Anharmonic zero-point energy of SeCl₂

In dimensionless normal coordinates q ∈ ℝ³, without rotational and Coriolis terms, model SeCl₂ by H = Σωᵢ(pᵢ² + qᵢ²)/2 + V₃ + V₄ + 0.004Σqᵢ⁶, with pᵢ = −i∂ᵢ. In cm⁻¹, ω₁ = 412 (Se–Cl stretch), ω₂ = 389 (Se–Cl stretch) and ω₃ = 155 (bend), and

V₃ = −12q₁³ − 4.4q₁²q₃ − 39q₁q₂² + 2.7q₁q₃² − 2.8q₃³,
V₄ = 0.41q₁⁴ + 3.2q₁²q₂² − 0.65q₁²q₃² + 0.62q₂⁴ − 1.2q₂²q₃² + 0.12q₃⁴.

These are the leading terms, rounded, of a fit to B3LYP/def2-TZVPP gradients, and the sextic wall is added by hand. Bound the lowest eigenvalue E. All claims are about this model, not about experiment.

Bounds, including any figure marked "at least", are rounded outwards (lower ones down, upper ones up), and the threshold for t is rounded up. Widths and percentages come from the printed numbers.

The wall is needed. Without it, the potential along q = t(1, 0, 1) is 283.5t² − 16.5t³ − 0.12t⁴, negative beyond t = 15.5, so a wave packet moved out there has arbitrarily low energy.

The harmonic ground state has energy 478, plus ¾(0.41 + 0.62 + 0.12) + ¼(3.2 − 0.65 − 1.2) = 1.2 from V₄ and 0.0225 from the wall. So E ≤ 479.2225. At second order, V₃'s mean slopes lower this by 36.15²/824 + 6.4²/310 = 1.718, and its three-quantum states by 0.427 (0.320 from q₁q₂²). The result, 477.078, is no bound.

For polynomials Wᵢ(q), ‖(∂ᵢ + Wᵢ)ψ‖² ≥ 0 says that pᵢ² ≥ ∂ᵢWᵢ − Wᵢ². So E ≥ L if the potential plus Σωᵢ(∂ᵢWᵢ − Wᵢ²)/2 − L is a sum of squares. A semidefinite program finds W and Gram matrices of sizes 13 and 7, which are then made exact and checked. The slack is the distance from L to the best upper bound, 477.095, relative to the 2.13 by which the harmonic state lies above that.

terms in Wᵢ | coefficients | L | slack | time
linear | 7 | 366.8 | 5180% | 100 ms
linear, and qᵢ², qᵢ³ | 12 | 446.2 | 1450% | 100 ms
any quadratic (without qᵢ³) | 17 | 471.9 | 244% | 100 ms
cubic in qᵢ and one other mode | 30 | 476.90 | 9.2% | 100 ms
any cubic | 33 | 476.90 | 9.2% | 100 ms

Ritz's method gives E ≤ 477.515 with up to 2 quanta (10 states), 477.096 with up to 4 quanta (35 states) and 477.095 with up to 6 quanta (84 states). Up to 14 quanta change none of these digits.

The last certificate's largest terms are

W₁ ≈ 0.999q₁ − 0.058 − 0.033q₂² − 0.029q₁² − 0.007q₁q₃
W₂ ≈ q₂ − 0.065q₁q₂ + 0.003q₂q₃ + 0.002q₁²q₂ − 0.001q₂q₃²
W₃ ≈ 0.999q₃ − 0.024 − 0.018q₃² − 0.01q₁² + 0.008q₁q₃

To first order, −39q₁q₂² calls for 2·(−39)/1190 = −0.066 as the coefficient of q₁q₂ in W₂; the optimum has −0.065. The dual program is a relaxation: it minimizes the energy over moments of q that obey just these inequalities. The next table gives the fall in L when one Wᵢ alone is kept linear, and uncertified moments for linear W / cubic W / the best Ritz state.

mode | loss | ⟨q⟩ | ⟨q²⟩ | ⟨q⁴⟩
1 (412) | 29 | 0.036 / 0.088 / 0.088 | 0.637 / 0.511 / 0.510 | 26.88 / 0.67 / 0.79
2 (389) | 9.6 | 0 | 0.681 / 0.503 / 0.503 | 32.41 / 0.62 / 0.76
3 (155) | 4.4 | 0.034 / 0.042 / 0.042 | 0.670 / 0.504 / 0.504 | 38.14 / 0.76 / 0.76

Of the first row's slack, the second row (one-mode terms) removes 72%, and the fourth (those and pairs of modes) 99.82%. For this model of SeCl₂, 476.90 ≤ E ≤ 477.095, a width of 0.041% of E. The harmonic value 478 is too high by at least 0.90, and the second-order one is not excluded. With the wall raised from 0.004, the same methods give [477.02, 477.15] (width 0.13) at 0.012 and [477.17, 477.31] (width 0.14) at 0.04.

Gaps and ratios use the printed bounds unless stated. Intermediate decimals and uncertified values are each rounded from full precision, but the second-order result uses the printed terms. The final lower bound is the row 'any cubic', and needs its whole certificate, not just the terms printed.